Effective mass along ∇x from the ground state's density, in a simple cubic lattice with space group P2₁3

In the infinite continuum, H = −∇² + (∇²√ρ)/√ρ has ground state √ρ, where

ρ = 1 + 0.06 C₁ + 0.9 C₂
C₁ = sin(x + y) + sin(x − y) + cyclic
C₂ = cos x cos y cos z

For small k along ∇x the lowest band is φ|k|². Bound φ = m/m*, which is also a mean-field condensate's superfluid fraction at this density. “+ cyclic” adds the two images, under x → y → z → x, of all the terms before it in its sum.

Bounds and percentage ranges are rounded outwards (lower limits down, upper ones up). Percentages come from the printed numbers.

For periodic u, the state √ρ exp(iκ(x + u)) has energy κ²J, where J = ⟨ρ|∇(x + u)|²⟩ is a mean over the cell. The best u is exact to order κ², so φ = min J. Subdividing the cell proves 0.07 ≤ ρ ≤ 1.93, so φ ≥ 0.07. By Cauchy–Schwarz, any conserved current also gives a lower bound. A uniform one gives φ ≥ 1/⟨1/ρ⟩ ≥ 0.82, and straight streamlines (Leggett) the mean of each line's harmonic mean, φ ≥ 0.87. At fixed x, ρ averages to 1, so no u(x) improves on φ ≤ 1.

Any u has a residual r = ∇·ρ∇(x + u), and correcting it would lower J by exactly ⟨r (−∇·ρ∇)⁻¹ r⟩. Replacing ρ there by its extremes puts the minimum between J − R/0.07 and J − R/1.93, where R = ⟨r (−∇²)⁻¹ r⟩. These 18 waves are needed, with −∇²f = tf:

wave | t | mean square
f₁ = cos x cos y | 2 | 1/4
f₂ = sin x sin z | 2 | 1/4
f₃ = sin x cos y cos z | 3 | 1/8
f₄ = cos z | 1 | 1/2
f₅ = cos y sin z | 2 | 1/4
f₆ = sin 2x | 4 | 1/2
f₇ = cos 2x cos z | 5 | 1/4
f₈ = sin x sin 2y | 5 | 1/4
f₉ = cos 2y cos z | 5 | 1/4
f₁₀ = cos 2x cos y sin z | 6 | 1/8
f₁₁ = cos x sin 2y cos z | 6 | 1/8
f₁₂ = sin x sin y sin 2z | 6 | 1/8
f₁₃ = sin 2x cos 2y | 8 | 1/4
f₁₄ = sin 2x cos 2z | 8 | 1/4
f₁₅ = cos 2x cos 2y cos z | 9 | 1/8
f₁₆ = sin 2x cos y sin 2z | 9 | 1/8
f₁₇ = sin x sin 2y cos 2z | 9 | 1/8
f₁₈ = sin 2x cos 2y cos 2z | 12 | 1/8

∇x·∇C₁ = 2 f₁ − 2 f₂ and ∇x·∇C₂ = −f₃. So u = 0 has r = 0.12 f₁ − 0.12 f₂ − 0.9 f₃ and R = 0.12²×(1/4)/2 + 0.12²×(1/4)/2 + 0.9²×(1/8)/3 ≈ 0.03735, giving 0.466 ≤ φ ≤ 0.981, which gains nothing from below. Next vary u in f₁, f₂ and f₃.

−∇·(C₁∇f₁) = f₅ + f₆ + 3 f₁₀ + 3 f₁₁ + 2 f₁₃
−∇·(C₂∇f₁) = (1/2) f₇ + (1/2) f₉ + f₁₅
−∇·(C₁∇f₂) = f₅ + f₆ − 3 f₁₀ + 3 f₁₂ − 2 f₁₄
−∇·(C₂∇f₂) = f₁₆
−∇·(C₁∇f₃) = (1/2) f₄ − (3/2) f₇ + (3/2) f₈ + (3/2) f₉ − (5/2) f₁₅ + (5/2) f₁₆ + (5/2) f₁₇
−∇·(C₂∇f₃) = (1/4) f₆ + (1/2) f₁₃ + (1/2) f₁₄ + (3/4) f₁₈

With coefficients c₁, c₂ and c₃, J = 1 − 0.06 c₁ + 0.06 c₂ + 0.225 c₃ + 0.5 c₁² + 0.5 c₂² + 0.375 c₃². Near its minimum, u = 0.06 f₁ − 0.06 f₂ − 0.3 f₃ has J ≈ 0.9627 and
r = 0.009 f₄ + 0.0675 f₆ − 0.054 f₇ + 0.027 f₈ − 0.0216 f₁₀ − 0.0108 f₁₁ + 0.0108 f₁₂ + 0.1278 f₁₃ + 0.1278 f₁₄ − 0.099 f₁₅ + 0.099 f₁₆ + 0.045 f₁₇ + 0.2025 f₁₈.
Then R ≈ 0.00256 (its largest parts being 22% from f₆, 20% from f₁₃ and 20% from f₁₄), so 0.926 ≤ φ ≤ 0.962. The best u has the symmetry of ∇x·∇ρ, and all such waves up to a cutoff give:

symmetrized waves in u | J ≤ | φ ≥ | φ ≤ | width/(1 − φ) | time
7 with t ≤ 3 | 0.963 | 0.926 | 0.962 | 88% | 1 ms
20 with t ≤ 6 | 0.962 | 0.935 | 0.961 | 64% | 1 ms
45 with t ≤ 12 | 0.9596 | 0.9565 | 0.9595 | 7.4% | 1 ms
109 with t ≤ 21 | 0.95934 | 0.95835 | 0.95930 | 2.3% | 2 ms
255 with t ≤ 38 | 0.95923 | 0.95907 | 0.95922 | 0.37% | 7 ms
484 with t ≤ 59 | 0.959204 | 0.959173 | 0.959203 | 0.074% | 16 ms

So 1.042532 ≤ m*/m ≤ 1.042565. The table's percentages take 1 − φ as 0.040797. Second order in ρ − 1 gives 1 − 0.03735, which is provably too high, by 8.4% to 8.6% of 1 − φ.

Changing the modulation gives:

ρ | second order | certified φ
1 + 0.03 C₁ + 0.45 C₂ | 0.9907 | [0.9904, 0.9905]
1 + 0.9 C₂ | 0.9663 | [0.9634, 0.9635]
1 + 0.06 C₁ | 0.9964 | [0.9963, 0.9964]